Building the Kantorovich potential of three electrons on 8 sites of a square lattice

A finite lattice model has three electrons, at most one per site. The sites are A (0,0), B (1,0), C (2,0), D (1,1), E (2,1), F (1,2), G (0,3), H (1,3):

  A B C
    D E
    F
  G H

The Coulomb pair energy 60/r is rounded to w = 60, 42, 30, 27, 21, 20, 19, 17 at squared distances r² = 1, 2, 4, 5, 8, 9, 10, 13. The mean occupations are ρ = A 0.5, B 0.35, C 0.2, D 0.15, E 0.3, F 0.5, G 0.55, H 0.45. A plan is a mixture of configurations (lists of occupied sites) with these means, and V is the least mean repulsion of any plan. No quantum state with these occupations has less.

The pair energies are
   B  C  D  E  F  G  H
A 60 30 42 27 27 20 19
B    60 60 42 30 19 20
C       42 60 27 17 19
D          60 60 27 30
E             42 21 27
F                42 60
G                   60

Given any potential u on the sites, call a configuration's repulsion minus its sum of u its net energy. If c is the lowest of the 56 net energies, averaging gives V ≥ c + Σ u_i ρ_i. Start from the Hartree potential Σ_{j≠i} w_ij ρ_j, rounded: u = A 74, B 98, C 92, D 127, E 94, F 101, G 78, H 96. The lowest is CDH, with c = 91 − 92 − 127 − 96 = −224, so V ≥ −224 + 273.55 = 49.55.

If every lowest configuration has at most k electrons in a set S, but ρ(S) > k, raising u on S by δ gains δ(ρ(S) − k), until a fuller configuration ties. Each step scans many sets for an S with a large gain. It lists the configurations that are lowest, then one that ties with them soonest and its present net energy.
1. S = ABEFG has ρ = 2.2 but gets none from CDH. BEG has 3 there, at 82 − 98 − 94 − 78 = −188, so δ = 36/3 = 12. Now u = (86, 110, 92, 127, 106, 113, 90, 96), c = −224, V ≥ 75.95.
2. S = ACEFGH has ρ = 2.5 but gets 2 from BEG, CDH. AEH has 3 there, at 73 − 86 − 106 − 96 = −215, so δ = 9. Now u = (95, 110, 101, 127, 115, 122, 99, 105), c = −242, V ≥ 80.45.
3. S = ACFGH has ρ = 2.2 but gets at most 2 from AEH, BEG, CDH. CFG has 3 there, at 86 − 101 − 122 − 99 = −236, so δ = 6. Now u = (101, 110, 107, 127, 115, 128, 105, 111), c = −254, V ≥ 81.65.
4. S = ABDF has ρ = 1.5 but gets 1 from AEH, CDH, CFG. ACF has 2 there, at 84 − 101 − 107 − 128 = −252, so δ = 2. Now u = (103, 112, 107, 129, 115, 130, 105, 111), c = −256, V ≥ 82.65.
5. S = ADFGH has ρ = 2.15 but gets 2 from ACF, AEH, BFG, CDH, CFG. ADH has 3 there, at 91 − 103 − 129 − 111 = −252, so δ = 4. Now u = (107, 112, 107, 133, 115, 134, 109, 115), c = −264, V ≥ 83.25.
6. S = ABCGH has ρ = 2.05 but gets 2 from ACF, ADH, AEH, BFG, CDH, CFG. ACH has 3 there, at 68 − 107 − 107 − 115 = −261, so δ = 3. Now u = (110, 115, 110, 133, 115, 134, 112, 118), c = −270, V ≥ 83.4.
7. S = AG has ρ = 1.05 but gets at most 1 from ACF, ACH, ADH, AEH, BFG, CDH, CFG. AEG has 2 there, at 68 − 110 − 115 − 112 = −269, so δ = 1. Now u = (111, 115, 110, 133, 115, 134, 113, 118), c = −271, V ≥ 83.45.

The lowest configurations can now be mixed into ρ, and such a plan attains the bound:
probability | configuration | repulsion | sum of u
0.35 | BFG | 30 + 19 + 42 = 91 | 362
0.25 | AEH | 27 + 19 + 27 = 73 | 344
0.15 | ADH | 42 + 19 + 30 = 91 | 362
0.15 | CFG | 27 + 17 + 42 = 86 | 357
0.05 | ACH | 30 + 19 + 19 = 68 | 339
0.05 | AEG | 27 + 20 + 21 = 68 | 339
Hence V = 0.35·91 + 0.25·73 + 0.15·91 + 0.15·86 + 0.05·68 + 0.05·68 = 83.45, which is 53.5 below the mean field, Σ_{i<j} w_ij ρ_i ρ_j ≈ 136.95. Relative to that 53.5, the gap was 63% initially, 5.6% after step 2, 1.5% after step 4 and 0.093% after step 6.

An error in the potential leaves the bound valid, at this price:
change | a lowest configuration | change in c | change in Σ u_i ρ_i | loss
u_G + 5 | AEG | −5 | 2.75 | 2.25
u_G − 5 | ACF | 0 | −2.75 | 2.75
u_F + 5 | ACF | −5 | 2.5 | 2.5
u_F − 5 | ACH | 0 | −2.5 | 2.5
u_B + 5 | BFG | −5 | 1.75 | 3.25
u_B − 5 | ACF | 0 | −1.75 | 1.75
u_C + 5 | ACF | −5 | 1 | 4
u_C − 5 | ADH | 0 | −1 | 1